A particle in a convex octagon

The vertices are A(1, 0), B(2, 0), C(4, 1), D(4, 2), E(2, 3), F(1, 3), G(0, 2) and H(0, 1). Bound the lowest eigenvalue λ of the continuum −∇² with hard walls.

Bounds are rounded outwards (lower ones down, upper ones up), and mean energies are rounded up. Gaps and errors come from the printed bounds.

Each side has a linear function d that vanishes on it, and a point's distance from it is d/|∇d|.

side | function | length | value at (3/2, 3/2) | length/distance
AB | d₁ = y | 1 | 3/2 | 2/3
BC | d₂ = 2y + 2 − x | √5 | 7/2 | 10/7
CD | d₃ = 4 − x | 1 | 5/2 | 2/5
DE | d₄ = 8 − x − 2y | √5 | 7/2 | 10/7
EF | d₅ = 3 − y | 1 | 3/2 | 2/3
FG | d₆ = x + 2 − y | √2 | 2 | 1
GH | d₇ = x | 1 | 3/2 | 2/3
HA | d₈ = x + y − 1 | √2 | 2 | 1

The area is S = 9, the perimeter P = 11.301, and the last column adds up to Q = 7.2571. As d₁ + d₅ = 3, the inradius is R ≤ 3/(1 + 1) ≤ 1.500. With j = 2.4048255… the first zero of J₀, the classical inequalities for convex regions give:

name | inequality | bound
Hersch | λ ≥ (π/2R)² | 1.096
Makai | λ ≥ (πP/4S)² | 0.9725
Faber–Krahn | λ ≥ πj²/S | 2.018
Pólya–Szegő | λ ≤ j²Q/2S | 2.332
Pólya | λ ≤ (πP/2S)² | 3.891

Next, |∇ψ|² = (1/2)(∂xψ − ∂yψ)² + (1/2)(∂xψ + ∂yψ)². The longest chords in these directions are (7/3)×(1, −1) (between F and (10/3, 2/3)) and (7/3)×(1, 1) (between A and (10/3, 7/3)). On a chord t×v, the squared derivative along v costs at least π²/t², so λ ≥ π²(9/98 + 9/98) ≥ 1.812.

Barta's bound is the infimum of −∇²φ/φ for a positive φ. With φ = d₁^0.3 d₂^0.7 d₃^0.6 d₄^0.7 d₅^0.3 d₆^0.7 d₇^0.4 d₈^0.7 that ratio is

0.21/d₁² + 1.05/d₂² + 0.24/d₃² + 1.05/d₄² + 0.21/d₅² + 0.42/d₆² + 0.24/d₇² + 0.42/d₈² − 0.84/(d₁d₂) + 0.84/(d₁d₄) + 0.18/(d₁d₅) + 0.42/(d₁d₆) − 0.42/(d₁d₈) − 0.84/(d₂d₃) + 2.94/(d₂d₄) + 0.84/(d₂d₅) + 2.94/(d₂d₆) + 0.56/(d₂d₇) − 0.98/(d₂d₈) − 0.84/(d₃d₄) + 0.84/(d₃d₆) + 0.48/(d₃d₇) + 0.84/(d₃d₈) − 0.84/(d₄d₅) − 0.98/(d₄d₆) + 0.56/(d₄d₇) + 2.94/(d₄d₈) − 0.42/(d₅d₆) + 0.42/(d₅d₈) − 0.56/(d₆d₇) − 0.56/(d₇d₈).

Exact Bernstein coefficients on 10 triangles show it to be at least 1.69. At (1.6, 1.5), where d = (1.5, 3.4, 2.4, 3.4, 1.5, 2.1, 1.6, 2.1), it is 1.703. This bound is below Faber–Krahn's.

Crouzeix–Raviart elements prove λ₂ ≥ 4.69, so Temple's bound is mean − variance/(4.69 − mean). The trial states are d₁d₂d₃d₄d₅d₆d₇d₈ times a polynomial. The mean energy and variance below belong to the polynomial that is best for Temple, and Rayleigh's upper bound has its own.

degree | terms | mean | variance | Temple | Rayleigh | gap/Rayleigh | time
0 | 1 | 2.494 | 3.85 | 0.740 | 2.494 | 70% | 9 ms
1 | 3 | 2.551 | 3.853 | 0.749 | 2.428 | 69% | 10 ms
2 | 6 | 2.442 | 3.254 | 0.994 | 2.256 | 56% | 10 ms
4 | 15 | 2.592 | 2.577 | 1.363 | 2.199 | 38% | 20 ms
6 | 28 | 2.626 | 2.21 | 1.555 | 2.184 | 29% | 30 ms
8 | 45 | 2.63385 | 1.9572 | 1.681 | 2.1794 | 23% | 70 ms

Lehmann–Goerisch with 1026 quintic finite-element functions gives 2.175394 ≤ λ ≤ 2.175400. Measured from the latter, Temple's error at degree 8 is about 120 times Rayleigh's. At E, with 153.4°, ψ grows as r^1.17, but these polynomials as r².